Casimir bounds for spins 2 and 5/2 on a 14-site fragment of the face-centred cubic lattice

Sites 1…6, 12, 13, 14 have spin s = 2; sites 7…11 have spin s = 5/2. H = Σ J Sᵢ·Sⱼ over 29 bonds:
J = 4 on 3–7, 3–8, 4–7, 4–9, 5–7, 5–10, 6–7, 6–11, 7–13, 8–12, 8–13, 9–13, 9–14, 10–12, 10–13, 11–13, 11–14
J = 2 on 1–3, 1–5, 2–4, 2–6, 3–5, 4–6
J = 1 on 7–8, 7–9, 7–10, 7–11, 8–10, 9–11
Bound E₀, the lowest of its 1.5×10¹⁰ energies, by splitting H into solvable pieces.

Bounds, including those in the coupled state's steps, are rounded outwards (lower ones down, upper ones up). Gaps, the slack and its shares come from the printed numbers.

If H is a sum of pieces, E₀ is at least the sum of their lowest eigenvalues. S(A) sums the spins on the sites A, so S(A)² = Σ s(s+1) + 2Σ Sᵢ·Sⱼ. Two such spins of sizes a and b, coupled to c (written a ⊗ b → c), have S(A)·S(B) = [c(c+1) − a(a+1) − b(b+1)]/2. Images are under the 8 symmetries generated by (4 6)(9 11) and (1 2)(3 4)(5 6)(8 9)(10 11)(12 14).

Minimizing each bond, E₀ ≥ −6×2×2×(2 + 1) − 17×4×2×(5/2 + 1) − 6×(5/2)×(5/2 + 1) = −600.5. That would need S₇·S(3,4,5,6,8,9,10,11,13) = −5×7 − 4×8.75 = −70, below its minimum −52.5.

A star is a site with some of its neighbours. A linear program shares the couplings among stars:
  S₇·S(3,4,5,6,8,10,13) ≥ −(5/2)×(15 + 1) = −40; likewise S₇·S(3,4,5,6,9,11,13)
  2 S₁₃·S(7…11) ≥ −2×2×(25/2 + 1) = −54
  S₃·S(1,5,7,8) ≥ −2×(9 + 1) = −20; likewise S₄·S(2,6,7,9), S₅·S(1,3,7,10) and S₆·S(2,4,7,11)
  0.5 S₈·S(3,10,12,13) ≥ −0.5×(5/2)×(17/2 + 1) = −11.875; likewise S₉·S(4,11,13,14), S₁₀·S(5,8,12,13) and S₁₁·S(6,9,13,14)
  S₃·S(1,7,8) ≥ −2×(7 + 1) = −16; likewise S₄·S(2,7,9), S₅·S(1,7,10) and S₆·S(2,7,11)
  1.5 S₈·S(3,12,13) ≥ −1.5×(5/2)×(6 + 1) = −26.25; likewise S₉·S(4,13,14), S₁₀·S(5,12,13) and S₁₁·S(6,13,14)
  2 S₁₂·S(8,10) ≥ −2×2×(5 + 1) = −24; likewise S₁₄·S(9,11)
Pairs in several pieces get their full J: 2×1 = 2 on 1–3, 3–5; 4×1 = 4 on 3–7; 1.5 + 2×1 + 0.5 = 4 on 3–8; 2 + 2×1 = 4 on 7–13; 2×0.5 = 1 on 8–10; 2 + 1.5 + 0.5 = 4 on 8–12, 8–13 (and pairs equivalent by symmetry). So E₀ ≥ −2×40 − 54 − 4×20 − 4×11.875 − 4×16 − 4×26.25 − 2×24 = −478.5. No weights do better: ⟨Sᵢ·Sⱼ⟩ = −4.375 on 1–3; −4 on 3–5; −5.625 on 3–7; −6 on 3–8, 8–12; −6.25 on 7–8, 8–10; −5 on 7–13; −5.5 on 8–13 (and images) obeys all such inequalities at this energy. But it makes S(7,8,10,13)² = 32.25 + 2×(−3×6.25 − 5 − 2×5.5) = −37.25, below its minimum 0.75.

Adding triangles and tetrahedra:
  2 S₃·S(1,7,8) ≥ −2×2×(7 + 1) = −32; likewise S₄·S(2,7,9), S₅·S(1,7,10) and S₆·S(2,7,11)
  0.5 S(7,8,10,13)² ≥ 0.5×(1/2)×(3/2) = 0.375; likewise S(7,9,11,13)²
  2 S₈·S(3,12,13) ≥ −2×(5/2)×(6 + 1) = −35; likewise S₉·S(4,13,14), S₁₀·S(5,12,13) and S₁₁·S(6,13,14)
  0.5 S₁₃·S(7,8,9) ≥ −0.5×2×(15/2 + 1) = −8.5; likewise S₁₃·S(7,8,11), S₁₃·S(7,9,10) and S₁₃·S(7,10,11)
  S(3,5,7)² ≥ (1/2)×(3/2) = 0.75; likewise S(4,6,7)²
  2 S₁₂·S(8,10) ≥ −2×2×(5 + 1) = −24; likewise S₁₄·S(9,11)
Pairs in several pieces get their full J: 2×2 = 4 on 3–7, 3–8, 8–12; 2×1 + 4×0.5 = 4 on 7–13; 2 + 1 + 2×0.5 = 4 on 8–13 (and pairs equivalent by symmetry). Subtract the squares' s(s+1) terms, 5×6 + 5×8.75 = 73.75. So E₀ ≥ −4×32 + 2×0.375 − 4×35 − 4×8.5 + 2×0.75 − 2×24 − 73.75 = −421.5. Bicliques such as S(7,13)·S(8,9,10,11) gain nothing.

S(A)², S(B)² and S(A)·S(B) commute, so mixed pieces are solvable too, bonded or not:
  0.76 S(3,5)·S(1,7,8,10) + S(3,5)² + 0.12 S(1,7,8,10)² is least at 3 ⊗ 19/2 → 13/2: 0.76×(−31.5) + 12 + 0.12×99.75 = 0.03 [2 images]
  4 S₁₃·S(7…11) + 0.32 S(7…11)² is least at 2 ⊗ 25/2 → 21/2: 4×(−27) + 0.32×168.75 = −54
  1.24 S₃·S(1,7,8) − 0.06 S(1,7,8)² is least at 2 ⊗ 7 → 5: 1.24×(−16) − 0.06×56 = −23.2 [4 images]
  −0.76 S₈·S(5,7,10) + 0.315 S(5,7,10)² is least at 5/2 ⊗ 3 → 11/2: −0.76×7.5 + 0.315×12 = −1.92 [4 images]
  1.37 S₃·S(7,8) + 0.185 S(7,8)² is least at 2 ⊗ 5 → 3: 1.37×(−12) + 0.185×30 = −10.89 [4 images]
  4 S₁₂·S(8,10) + 0.82 S(8,10)² is least at 2 ⊗ 4 → 2: 4×(−10) + 0.82×20 = −23.6 [2 images]
  −0.12 S₁·S₈ ≥ −0.12×2×(5/2) = −0.6; likewise S₁·S₁₀, S₂·S₉ and S₂·S₁₁
  −0.64 S₈·S₉ ≥ −0.64×(5/2)×(5/2) = −4; likewise S₈·S₁₁, S₉·S₁₀ and S₁₀·S₁₁
Pairs in several pieces get their full J: 1.24 + 0.76 = 2 on 1–3; 0.24 − 2×0.12 = 0 on 1–7, 1–8; 1.37 + 1.24 + 0.76 + 0.63 = 4 on 3–7, 3–8; 0.76 − 0.76 = 0 on 3–10; 0.64 + 0.63 + 0.37 + 0.24 − 0.12 − 0.76 = 1 on 7–8; 0.64 − 0.64 = 0 on 8–9; 1.64 + 0.64 + 0.24 − 2×0.76 = 1 on 8–10 (and pairs equivalent by symmetry). Subtract the squares' s(s+1) terms, 5.26×6 + 9.12×8.75 = 111.36. So E₀ ≥ 2×0.03 − 54 − 4×23.2 − 4×1.92 − 4×10.89 − 2×23.6 − 4×0.6 − 4×4 − 111.36 = −374.94.

Any state's mean energy bounds E₀ from above. A collinear state with 3, 4, 5, 6, 12, 13, 14 down frustrates 3–5, 4–6, 7–8, 7–9, 7–10, 7–11, 8–10, 9–11 and gives −17×20 − 4×8 + 6×6.25 + 2×8 = −318.5. In a coupled state Sᵢ acts as gᵢS(A) (projection theorem), with g = 1 at first. Joining A to B adds the energy K times the product S(A)·S(B), where K = Σ J gᵢgⱼ over the bonds between them:
  Align S(1,2,8,10) to 9: g = 2/9 for s = 2 and 5/18 for s = 5/2, inner bonds 1×6.25 = 6.25.
  Align S(3,5) to 4: g = 1/2, inner bonds 2×4 = 8.
  Align S(4,6,13) to 6: g = 1/3, inner bonds 2×4 = 8.
  Align S(9,11) to 5: g = 1/2, inner bonds 1×6.25 = 6.25.
  S(9,11) with S₁₄, 5 ⊗ 2 → 3: product (12 − 30 − 6)/2 = −12, K = 2×4×(1/2) = 4, energy −48; g scales by (30 − 12)/12 = 3/2 and −1/2.
  S(1,2,8,10) with S₁₂, 9 ⊗ 2 → 7: product (56 − 90 − 6)/2 = −20, K = 2×4×(5/18) = 20/9, energy −400/9; g scales by (90 − 20)/56 = 5/4 and −1/4.
  S(1,2,8,10,12) with S₇, 7 ⊗ 5/2 → 19/2: product (99.75 − 56 − 8.75)/2 = 17.5, K = 2×1×(25/72) = 25/36, energy 875/72; g scales by (56 + 17.5)/99.75 = 14/19 and 5/19.
  S(1,2,7,8,10,12) with S(3,5), 19/2 ⊗ 4 → 11/2: product (35.75 − 99.75 − 20)/2 = −42, K = 2×2×(35/171)×(1/2) + 2×4×(5/19)×(1/2) + 2×4×(175/684)×(1/2) = 425/171, energy −5950/57; g scales by (99.75 − 42)/35.75 = 21/13 and −8/13.
  S(1,2,3,5,7,8,10,12) with S(9,11,14), 11/2 ⊗ 3 → 17/2: product (80.75 − 35.75 − 12)/2 = 16.5, K = 2×1×(105/247)×(3/4) = 315/494, energy 10395/988; g scales by (35.75 + 16.5)/80.75 = 11/17 and 6/17.
  S(1,2,3,5,7…12,14) with S(4,6,13), 17/2 ⊗ 6 → 5/2: product (8.75 − 80.75 − 42)/2 = −57, K = 2×2×(2695/12597)×(1/3) + 3×4×(1155/4199)×(1/3) + 2×4×(13475/50388)×(1/3) + 4×4×(9/34)×(1/3) > 3.5104, energy < −200.09.
So E₀ ≤ 2×6.25 + 2×8 − 48 − 400/9 + 875/72 − 5950/57 + 10395/988 − 200.09 < −345.74, with S = 5/2.

method | certified E₀ | relative gap to −360.30
29 bonds | ≥ −600.50 | 67%
+ 680 stars | ≥ −478.50 | 33%
+ 20 triangles and tetrahedra | ≥ −421.50 | 17%
+ 45 bicliques | ≥ −421.50 | 17%
25 pieces as above | ≥ −374.94 | 4.1%
best mixed pieces found on pairs, ≤ 6 connected sites, stars or bicliques (0.7 s) | ≥ −372.05 | 3.3%
SDP, ⟨O†O⟩ ≥ 0 for O linear in the spins (28 moments, <0.1 s) | ≥ −464.21 | 29%
SDP, O quadratic (888 moments, 1 s) | ≥ −361.18 | 0.24%
collinear | ≤ −318.50 | 12%
coupled | ≤ −345.74 | 4.0%
matrix-product state (80 multiplets kept, S = 5/2, 5 s) | ≤ −360.30 | 0

Uncertified ⟨Sᵢ·Sⱼ⟩, averaged over images, in the matrix-product state (coupled state in brackets): −4.36 (−4.18) on 1–3, 3.64 (4.00) on 3–5, −5.35 (−5.38) on 3–7, −5.81 (−5.20) on 3–8, 5.73 (5.67) on 7–8, −5.12 (−5.23) on 7–13, 5.80 (6.25) on 8–10, −5.78 (−5.78) on 8–12, −5.20 (−5.06) on 8–13. The last split's slack, −360.3 + 374.94 = 14.64, divides among its pieces by how far their means in that state (from unrounded correlations) exceed their minima:
piece | mean | minimum | share with images
1.37 S₃·S(7,8) + 0.185 S(7,8)² | −9.93 | −10.89 | 26%
1.24 S₃·S(1,7,8) − 0.06 S(1,7,8)² | −22.47 | −23.2 | 20%
4 S₁₂·S(8,10) + 0.82 S(8,10)² | −22.34 | −23.6 | 17%
−0.64 S₈·S₉ | −3.48 | −4 | 14%
−0.76 S₈·S(5,7,10) + 0.315 S(5,7,10)² | −1.45 | −1.92 | 13%
0.76 S(3,5)·S(1,7,8,10) + S(3,5)² + 0.12 S(1,7,8,10)² | 0.46 | 0.03 | 6%
4 S₁₃·S(7…11) + 0.32 S(7…11)² | −53.62 | −54 | 3%
−0.12 S₁·S₈ | −0.563 | −0.6 | 1%